The π population of C3 in the tetracyanoethylene radical anion from energy bounds alone

The tetracyanoethylene radical anion, C₆N₄⁻, has the SMILES N#CC(C#N)=C(C#N)C#N when neutral, whose order numbers its heavy atoms. It is held planar, with these (y, z) in Å and their images under y → −y and z → −z: N1 (−2.09, −2.19), C2 (−1.46, −1.20), C3 (−0.72, 0). Ĥ is the Coulomb Hamiltonian of 7 of its 11 valence π electrons (58 electrons in all are frozen) in 8 orbitals: π₃² π₄² π₅² π₆¹ of Hartree–Fock (ROHF) in cc-pVDZ, and the 4 virtual π combinations closest to the STO-3G space. Its rounded integrals define a finite-basis problem, not the continuum one. Energies are in mEh, with totals counted from E(ROHF) = −445.033 Eh. The spin-averaged Fock levels are π₃ −352, π₄ −346, π₅ −237 (23% each on C3 and C6), π₆ 7 (32% each on C3 and C6), π₇ 419, π₈ 428, π₉ 506 and π₁₀ 604 (15% each on C3 and C6). Percentages are uncertified weights of orbitals on atoms and, below, of vectors in excitations i → a of the ROHF determinant (only the largest are listed).

ψ is the lowest of 588 ²B₁g states (in D₂h), and A is the π population of C3, the number of electrons in its atomic orbital, averaged over its D₂h images. Operators are projected on these states. Atomic orbitals are the valence STO-3G functions, projected on all valence π orbitals, inactive ones included, and Löwdin-orthogonalized. Enclose ⟨A⟩ in ψ from the concavity of the lowest energy of Ĥ + λA, using a sharp floor under the second level and these trial states, found anew at each λ in fixed orbitals: configuration interaction with at most a given number of unpaired electrons, the seniority. Bounds are rounded outwards. Widths are taken from the printed bounds; other table entries, intermediate steps and diagnostics use unrounded values.

As exceptions, the worked example's bounds on ⟨A⟩, its δ, each λ* and ratios quoted in the text come from the printed numbers. The Ritz bound U is rounded up, and Temple's L down.

Shell by shell, ROHF gives 0.4780 (frozen electrons) + 2×0.2311 (π₅) + 0.3220 (π₆) ≈ 1.262. A's spectrum lies between A₋ = 0.47 and A₊ = 2. With ψ as a trial state, the lowest ²B₁g level of Ĥ + λ(A − 1.26) obeys E₀(λ) ≤ E₀(0) + λ(⟨A⟩ − 1.26). So ⟨A⟩ is enclosed by a Ritz bound U ≥ E₀(0) and Temple's L = E − σ²/(β − E) ≤ E₀(±λ), where E and σ are a trial state's mean energy and spread. β is the second level (at λ = 0, 30% π₆ → π₁₀) rounded down, and is proved by an untimed Cholesky factorization after lifting the lowest state. λ is in mEh.

Seniority 3 (350 functions) has U = −19.2. At λ = 500, L = −60.44 − 165.03²/(280 + 60.44) ≈ −140.5, so ⟨A⟩ ≥ 1.26 + (−140.5 + 19.2)/500 ≈ 1.01. At λ = −1000, L = −113.21 − 171.32²/(299 + 113.21) ≈ −184.5, so ⟨A⟩ ≤ 1.26 + (−19.2 + 184.5)/1000 ≈ 1.43.
λ | E | σ | β | L | ⟨A⟩
−2000 | −309.0 | 173 | −220 | −647.2 | ≤ 1.58
−1000 | −113.2 | 171 | 299 | −184.5 | ≤ 1.43
−500 | −45.6 | 170 | 346 | −119.6 | ≤ 1.47
−200 | −23.3 | 169 | 349 | −99.9 | ≤ 1.67
0 | −19.2 | 168 | 340 | −97.6 | –
100 | −21.2 | 167 | 332 | −100.4 | ≥ 0.44
200 | −26.2 | 167 | 322 | −105.9 | ≥ 0.82
500 | −60.4 | 165 | 280 | −140.5 | ≥ 1.01
1000 | −186.5 | 165 | 96 | −283.1 | ≥ 0.99
2000 | −684.7 | 181 | −578 | −992.6 | ≥ 0.77

Summed over excited states, the uncertified curvature −E₀″(0) is χ = 2×0.0996²/382 (30% π₆ → π₁₀) + 2×0.140²/504 (47% π₆ → π₁₀) + 2×0.128²/527 (55% π₅ → π₉) + 2×0.103²/553 (39% π₅ → π₉) + … ≈ 0.000273. If the uncertainty δ = U − L(0) = 78.4 and χ stayed constant, ±λ would give a width of 2δ/λ + χλ, which is least, 0.41, at λ* = √(156.8/0.000273) ≈ 760. Of the actual 0.42, rounding aside, about 43% comes from curvature, 40% from the errors of L and the rest from the error of U.

For each trial space, trying round λ in a range set by λ*, the excitation gap and A's spread, and with the width in units of 0.00798, the distance from ROHF's 1.26211 to the uncertified true 1.25413:
trial | dimension | ms each | δ | λ* | best λ tried | lower | upper | width
ROHF | 1 | <0.1 | 130 | 980 | ±500 | 0.82 | 1.62 | 100
seniority 1 | 70 | 0.4 | 100 | 860 | 500, −1000 | 0.94 | 1.49 | 69
seniority 3 | 350 | 5 | 78 | 760 | 500, −1000 | 1.01 | 1.43 | 53
seniority 5 | 560 | 15 | 0.91 | 82 | ±100 | 1.229 | 1.276 | 5.9

From seniority 3 to seniority 5, δ shrinks 86-fold and the width 8.9-fold. Every interval contains the ROHF value, 1.2621, so the direction of the correlation shift is not decided. Of the uncertified shift, −0.00798, changes of occupation (chiefly π₃ −0.026, π₄ −0.026, π₅ −0.023, π₇ +0.024 and π₈ +0.023) supply −0.00267. The other −0.00531 is off-diagonal, A_pq times the density matrix, with its largest terms from π₆–π₁₀ (2×0.218×(−0.0144) ≈ −0.0063) and π₅–π₉ (2×0.119×0.00396 ≈ 0.00094).